Three protons and eight neutrons in the 0h11/2 shell with a Gaussian force: bounds on the lowest I = 3/2, T = 5/2 level

Three protons and eight neutrons occupy one j = 11/2 orbit, a finite basis of 24 states. In MeV,
H = −2 n₀ − 1.08 n₁ − 1.5 n₂ − 1.38 n₃ − 0.75 n₄ − 1.64 n₅ − 0.12 n₆ − 1.93 n₇ + 0.43 n₈ − 2.57 n₉ + 1.3 n₁₀ − 5.19 n₁₁,
where n_J counts the pairs of angular momentum J = 0, …, 11 (isospin 1 for even J, 0 for odd). The pair energies come, scaled and rounded, from an attraction ∝ exp(−r²/μ²) in even partial waves, and a repulsion half as strong in odd ones, with μ = 2 in units of the oscillator length. Bound E, the lowest of the 120 levels with total spin I = 3/2 and isospin T = 5/2.

Bounds are rounded outwards (lower ones down, upper ones up), and the certificate's collected terms down. Gaps and percentages come from the printed numbers.

⟨H⟩ depends only on the mean n_J ≥ 0, so minimizing it under any conditions that every state obeys bounds E from below. There are 11·10/2 = 55 pairs, so E ≥ 55·(−5.19) = −285.45. Written as a sum over pairs, T² fixes Y = n₀ + n₂ + n₄ + n₆ + n₈ + n₁₀ at T(T + 1)/2 + 3·11·9/8 = 83/2. Likewise I² fixes X = 2 n₁ + 6 n₂ + 12 n₃ + 20 n₄ + 30 n₅ + 42 n₆ + 56 n₇ + 72 n₈ + 90 n₉ + 110 n₁₀ + 132 n₁₁ at I(I + 1) + 11·9·j(j + 1) = 15/4 + 14157/4 = 3543. These sum rules give −100.24, at n₀ ≈ 25.49, n₁₀ ≈ 16.01 and n₁₁ = 27/2.

The square of the rank-k multipole operator (k = 2, …, 11) can't be negative. Recoupled into pairs, it is G_k = 11 + 2 Σ R_k(J) n_J ≥ 0, with R_k(J) = −12(−1)^J{11/2 11/2 J; 11/2 11/2 k} (a 6j symbol). The isovector one (k ≥ 1) is G′_k = 33 + 2 (Σ_(J even) − 3 Σ_(J odd)) R_k(J) n_J ≥ 0. The SO(5) quasi-spin Casimir gives n₀ = [(11 − v)(19 − v)/4 + t(t + 1) − 35/4]/12 at seniority v and reduced isospin t. State counting allows (v, t) = (3, 3/2), (3, 1/2), (5, 5/2), (5, 3/2) and (5, 1/2), with n₀ = 9/4, 2, 7/4, 4/3 and 13/12, and three more, down to 1/3, so 1/3 ≤ n₀ ≤ 9/4.

Of these 23 inequalities the minimum violates twelve. Each step imposes the violated one that raises the bound most. Only the closest runners-up are named, and bounds come from the unrounded minima.
1. G′₁ = 33 − (286 n₀ − 834 n₁ + 262 n₂ − 714 n₃ + 206 n₄ − 498 n₅ + 118 n₆ − 186 n₇ − 2 n₈ + 222 n₉ − 154 n₁₀ + 726 n₁₁)/143 is −69.3 there. Imposing G′₁ ≥ 0 gives E ≥ −62.09, at n₀ ≈ 19.86, n₁ ≈ 4.76, n₁₀ ≈ 21.64 and n₁₁ ≈ 8.74. In its place, G₁₁ (which was −40) would give −81.45, G′₃ (which was −61) would give −85.19 and G₃ (which was −44) would give −89.60.
2. G₃ = 11 − (6006 n₀ + 4998 n₁ + 3198 n₂ + 1006 n₃ − 1058 n₄ − 2450 n₅ − 2730 n₆ − 1722 n₇ + 294 n₈ + 2358 n₉ + 2574 n₁₀ − 2178 n₁₁)/3003 is −48.9 there. Imposing G₃ ≥ 0 gives E ≥ −51.85, at n₀ ≈ 7.33, n₃ ≈ 5.16, n₆ ≈ 2.67, n₈ ≈ 31.50 and n₁₁ ≈ 8.34. In its place, G₁₁ (which was −21) would give −53.98, G₅ (which was −47) would give −55.80 and n₀ ≤ 9/4 would give −56.13.
3. Imposing n₀ ≤ 9/4 gives E ≥ −51.15, at n₀ = 9/4, n₂ ≈ 6.95, n₃ ≈ 5.16, n₈ ≈ 31.96, n₁₀ ≈ 0.339 and n₁₁ ≈ 8.34. In its place, G′₂ (which was −33) would give −51.27.
4. G′₂ = 33 + (10010 n₀ − 27510 n₁ + 7562 n₂ − 15990 n₃ + 2690 n₄ + 210 n₅ − 2590 n₆ + 13314 n₇ − 5110 n₈ + 12090 n₉ − 550 n₁₀ − 18150 n₁₁)/5005 is −31.4 there. Imposing G′₂ ≥ 0 gives E ≥ −50.35, at n₀ = 9/4, n₂ ≈ 9.63, n₅ ≈ 6.07, n₆ ≈ 0.266, n₈ ≈ 24.15, n₁₀ ≈ 5.21 and n₁₁ ≈ 7.43. In its place, G₆ (which was −10) would give −50.67.
5. G₁₁ = 11 − (1352078 n₀ − 1144066 n₁ + 817190 n₂ − 490314 n₃ + 245157 n₄ − 100947 n₅ + 33649 n₆ − 8855 n₇ + 1771 n₈ − 253 n₉ + 23 n₁₀ − n₁₁)/676039 is −4.31 there. Imposing G₁₁ ≥ 0 gives E ≥ −49.34, at n₂ ≈ 9.35, n₃ ≈ 5.04, n₄ ≈ 8.36, n₅ ≈ 0.144, n₆ ≈ 6.76, n₁₀ ≈ 17.03 and n₁₁ ≈ 8.32. In its place, G₈ (which was −8.3) would give −50.09.
6. G₄ = 11 + (6006 n₀ + 4326 n₁ + 1614 n₂ − 1058 n₃ − 2593 n₄ − 2345 n₅ − 525 n₆ + 1659 n₇ + 2373 n₈ + 333 n₉ − 2871 n₁₀ + 1089 n₁₁)/3003 is −7.5 there. Imposing G₄ ≥ 0 gives E ≥ −49.22, at n₂ ≈ 8.16, n₃ ≈ 3.67, n₄ ≈ 11.10, n₅ ≈ 1.76, n₆ ≈ 0.121, n₈ ≈ 8.65, n₁₀ ≈ 13.47 and n₁₁ ≈ 8.08. In its place, G₆ (which was −1.6) would give −49.34.
7. G₆ = 11 + (4862 n₀ + 2006 n₁ − 1258 n₂ − 2210 n₃ − 425 n₄ + 1651 n₅ + 1203 n₆ − 1209 n₇ − 1335 n₈ + 1885 n₉ − 803 n₁₀ + 121 n₁₁)/2431 is −6.04 there. Imposing G₆ ≥ 0 gives E ≥ −49.19, at n₁ ≈ 0.805, n₂ ≈ 9.77, n₃ ≈ 2.77, n₄ ≈ 7.00, n₅ ≈ 1.79, n₆ ≈ 5.57, n₈ ≈ 4.21, n₁₀ ≈ 14.95 and n₁₁ ≈ 8.14. In its place, G′₃ (which was −2.3) would give −49.21.
8. Imposing n₀ ≥ 1/3 gives E ≥ −49.19, at n₀ = 1/3, n₁ ≈ 0.732, n₂ ≈ 8.84, n₃ ≈ 2.82, n₄ ≈ 8.16, n₅ ≈ 1.82, n₆ ≈ 4.50, n₈ ≈ 4.94, n₁₀ ≈ 14.72 and n₁₁ ≈ 8.13.
Now all 23 hold, and n₀ ≤ 9/4 is no longer tight. For a certificate, subtract the conditions with rounded multipliers, collect terms, and give all 55 pairs the lowest coefficient:
H ≥ H − 0.4831 G′₁ − 0.1406 G₃ − 0.1119 G′₂ − 0.4147 G₁₁ − 0.01874 G₄ − 0.004378 G₆ − 0.00933 (n₀ − 1/3) − 3.599 (Y − 83/2) − 0.01031 (X − 3543)
≥ 159.8923 − 3.8016 n₀ − 3.8015 n₁ − 3.8016 n₂ − 3.8015 n₃ − 3.8017 n₄ − 3.8014 n₅ − 3.8016 n₆ − 3.5277 n₇ − 3.8014 n₈ − 2.9135 n₉ − 3.8012 n₁₀ − 3.8015 n₁₁
≥ 159.8923 − 55·3.8017 ≥ −49.21. The unrounded certificate, which isn't printed, proves the stronger −49.19.
Leaving out one group at a time, the linear program falls to −79.15 without the G′_k, to −51.92 without the odd-rank G_k, to −49.34 without the even-rank G_k and by just 0.003 (before rounding) without seniority.

Trial states in this sector bound E from above. One of greatest G₂, with n_J ≈ 0.91, 0.67, 5.26, 2.08, 6.90, 1.67, 7.29, 1.75, 8.12, 2.17, 13.02, 5.16, gives E ≤ −37.38. The best I = 3/2, T = 5/2 vector in 5,215 determinants (2 s), with n_J ≈ 1.24, 0.74, 4.50, 1.76, 7.02, 1.74, 7.77, 1.94, 8.45, 2.06, 12.53, 5.25, gives E ≤ −37.88. The best vector's excess of 11.33 MeV over −49.21 comes from the certificate's terms (multiplier times value in the unrounded state), led by 0.4831·11.2 for G′₁ (48%), 0.8882·2.06 for n₉ (16%), 0.1119·13.4 for G′₂ (13%), 0.4147·2.96 for G₁₁ (11%) and 0.1406·4.60 for G₃ (6%).

For O of the form a†a†a† (T1) or a†a†a (T2), the three-body terms of O†O + OO† ≥ 0 cancel, which leaves 61 matrix conditions on the n_J, of size ≤ 12. Step 8 violates 27, above all T2 at rank 7/2 and isospin 1/2. That one implies 25 n₀ + 13 n₁ + 8 n₂ − 9 n₃ + 10 n₄ − 4 n₅ + 16 n₆ + 13 n₇ + 8 n₈ + 89 n₉ − 19 n₁₀ − 28 n₁₁ ≥ 0, where step 8 has −258, and this cut alone gives −48.14. With all 61, a minimum (uncertified) has n_J ≈ 1.32, 0.75, 5.88, 2.00, 6.77, 1.80, 6.76, 1.16, 7.95, 1.62, 12.83, 6.17.
conditions | E ≥ | gap | time
sum rules | −100.24 | 695% | <1 ms
linear program | −49.19 | 126% | 7 ms
+ T1 | −47.17 | 104% | 40 ms
+ T2 | −42.21 | 48% | 0.1 s
Gaps to the upper bound are shares of the 8.97 MeV of binding below −28.91, the mean energy of all T = 5/2 states. So −42.21 ≤ E ≤ −37.88 MeV, with the lower bound from the T2 row, whose own certificate isn't printed.

Nearby spins have these numbers of levels, two lower bounds and upper bound.
I | levels | linear program | + T1, T2 | E ≤
1/2 | 61 | −49.22 | −42.22 | −37.39
3/2 | 120 | −49.19 | −42.21 | −37.88
5/2 | 174 | −49.14 | −42.18 | −38.02
7/2 | 222 | −49.07 | −42.12 | −37.99
9/2 | 261 | −48.97 | −42.02 | −38.37
11/2 | 293 | −48.86 | −41.90 | −38.11
13/2 | 313 | −48.73 | −41.75 | −37.83
15/2 | 326 | −48.57 | −41.57 | −37.66
The lowest T = 5/2 level lies at or below −38.37. Run on all 30 possible spins, listed or not, the linear program leaves I ≤ 53/2 for it, the least bound among the rest being −38.22 at I = 55/2. Adding T1 and T2 leaves I ≤ 33/2, the least bound among the rest being −38.22 at I = 55/2, where only the linear program was run.